Casimir inequalities for a spin-(2, ½, ½, ½, ½) Heisenberg strip with five sites and one heptagon per cell

Each cell n ∈ ℤ has spins aₙ, bₙ, cₙ, dₙ and fₙ of lengths 2, ½, ½, ½ and ½ (ħ = 1), and

H = Σₙ [aₙ·bₙ + aₙ·cₙ + fₙ·bₙ₊₁ + bₙ·dₙ + dₙ·aₙ₊₁ + cₙ·fₙ].

Bound the ground-state energy per cell, e, in exact rationals by adding angular momenta.

Bounds and percentage ranges are rounded outwards (lower ends down, upper ends up), but a fraction's decimal after ≈ is rounded to the nearest. The gap and percentages come from the printed bounds.

Averaged over n, let x = ⟨aₙ·bₙ⟩, y = ⟨aₙ·cₙ⟩, z = ⟨fₙ·bₙ₊₁⟩, u = ⟨bₙ·dₙ⟩, v = ⟨dₙ·aₙ₊₁⟩ and w = ⟨cₙ·fₙ⟩, so that e = x + y + z + u + v + w. A block here is two groups of spins, with one coupling inside each and one between them. The pairs in a group of total length A add up to [A(A + 1) − Σs(s + 1)]/2, and groups of lengths A ≥ B have a scalar product in [−B(A + 1), AB]. A block's lowest level is a linear inequality on the means, and a linear program combines these.

Single bonds give x ≥ −3/2, y ≥ −3/2, z ≥ −3/4, u ≥ −3/4, v ≥ −3/2 and w ≥ −3/4, so e ≥ −3/2 − 3/2 − 3/4 − 3/4 − 3/2 − 3/4 = −27/4 = −6.75.

Blocks of three spins:
- b₂·(f₁ + a₂) ≥ −½×(5/2 + 1), so x + z ≥ −7/4 (the last optimum had −9/4).
- c₁·(a₁ + f₁) ≥ −½×(5/2 + 1), so y + w ≥ −7/4 (was −9/4).
- d₁·(b₁ + a₂) ≥ −½×(5/2 + 1), so u + v ≥ −7/4 (was −9/4).
Then e = (x + z) + (y + w) + (u + v) ≥ −7/4 − 7/4 − 7/4 = −21/4 = −5.25. An optimal point is x = −3/2, y = −3/2, z = −1/4, u = −1/4, v = −3/2, w = −1/4. Such blocks of four, five or six gain nothing in x, y, z, u, v and w alone.

All two-group blocks of up to six among seven consecutive spins (ordered a₁, b₁, c₁, d₁, f₁, a₂, …), with 30 unknowns, give e ≥ −5.0813 from 21 inequalities, a separate certificate that is not printed.

From above, take products of blocks in which two groups at full length are coupled to their least total spin. The projection theorem gives the moments, and a bond between blocks has their product. Periods of 1 and 2 cells were searched.
- Single spins, repeated every cell: point a₁, f₁ up and b₁, c₁, d₁ down. Then x = −1, y = −1, z = −1/4, u = 1/4, v = −1 and w = −1/4, so e ≤ −13/4 = −3.25.
- Pairs, repeated every cell: couple a₂ with d₁ to total spin 3/2, pointing up, so that ⟨d₁·a₂⟩ = −3/2, ⟨aᶻ₂⟩ = 9/5 and ⟨dᶻ₁⟩ = −3/10; point f₁ up and b₁, c₁ down. Then x = −9/10, y = −9/10, z = −1/4, u = 3/20, v = −3/2 and w = −1/4, so e ≤ −73/20 = −3.65.
- Up to five spins, repeated every cell: couple a₂ with d₁ + b₂ + c₂ (spin 3/2) to total spin ½, pointing up, so that, for example, ⟨d₁·a₂⟩ = −3/2, ⟨aᶻ₂⟩ = 1 and ⟨dᶻ₁⟩ = −1/6; point f₁ up. Then x = −3/2, y = −3/2, z = −1/12, u = 1/36, v = −3/2 and w = −1/12, so e ≤ −167/36 ≈ −4.6389.

Numerically, locally translation-invariant density matrices on 9 spins certify e ≥ −4.924 (1 s for the best cluster tried), and a matrix-product state of bond dimension 32 certifies e ≤ −4.881 (0.8 s). The gap between the rational bounds −5.0813 (from all two-group blocks) and −167/36 is 0.442, about 9.1% of |e| ≈ 4.881. By the numerical bounds, the rational lower bound's own error is 35 to 46% of that gap.

The matrix-product state has x = −1.398, y = −1.412, z = −0.275, u = −0.044, v = −1.473 and w = −0.280 (uncertified). Its excess over −21/4 is the sum of each inequality's slack times its multiplier:

inequality | slack | multiplier | product
x + z ≥ −7/4 | 0.077 | 1 | 0.077
y + w ≥ −7/4 | 0.058 | 1 | 0.058
u + v ≥ −7/4 | 0.233 | 1 | 0.233

These products, from the rounded means, add up to 0.368.

With coupling J on the w bonds, e = x + y + z + u + v + Jw. Leaving out the uncoupled pairs, the inequalities above give:

J | optimal x, y, z, u, v, w | e ≥
0 to 1 | −1, −3/2, −3/4, −1/4, −3/2, −1/4 | −5 − (1/4)J
1 to 4 | −3/2, −1, −1/4, −1/4, −3/2, −3/4 | −9/2 − (3/4)J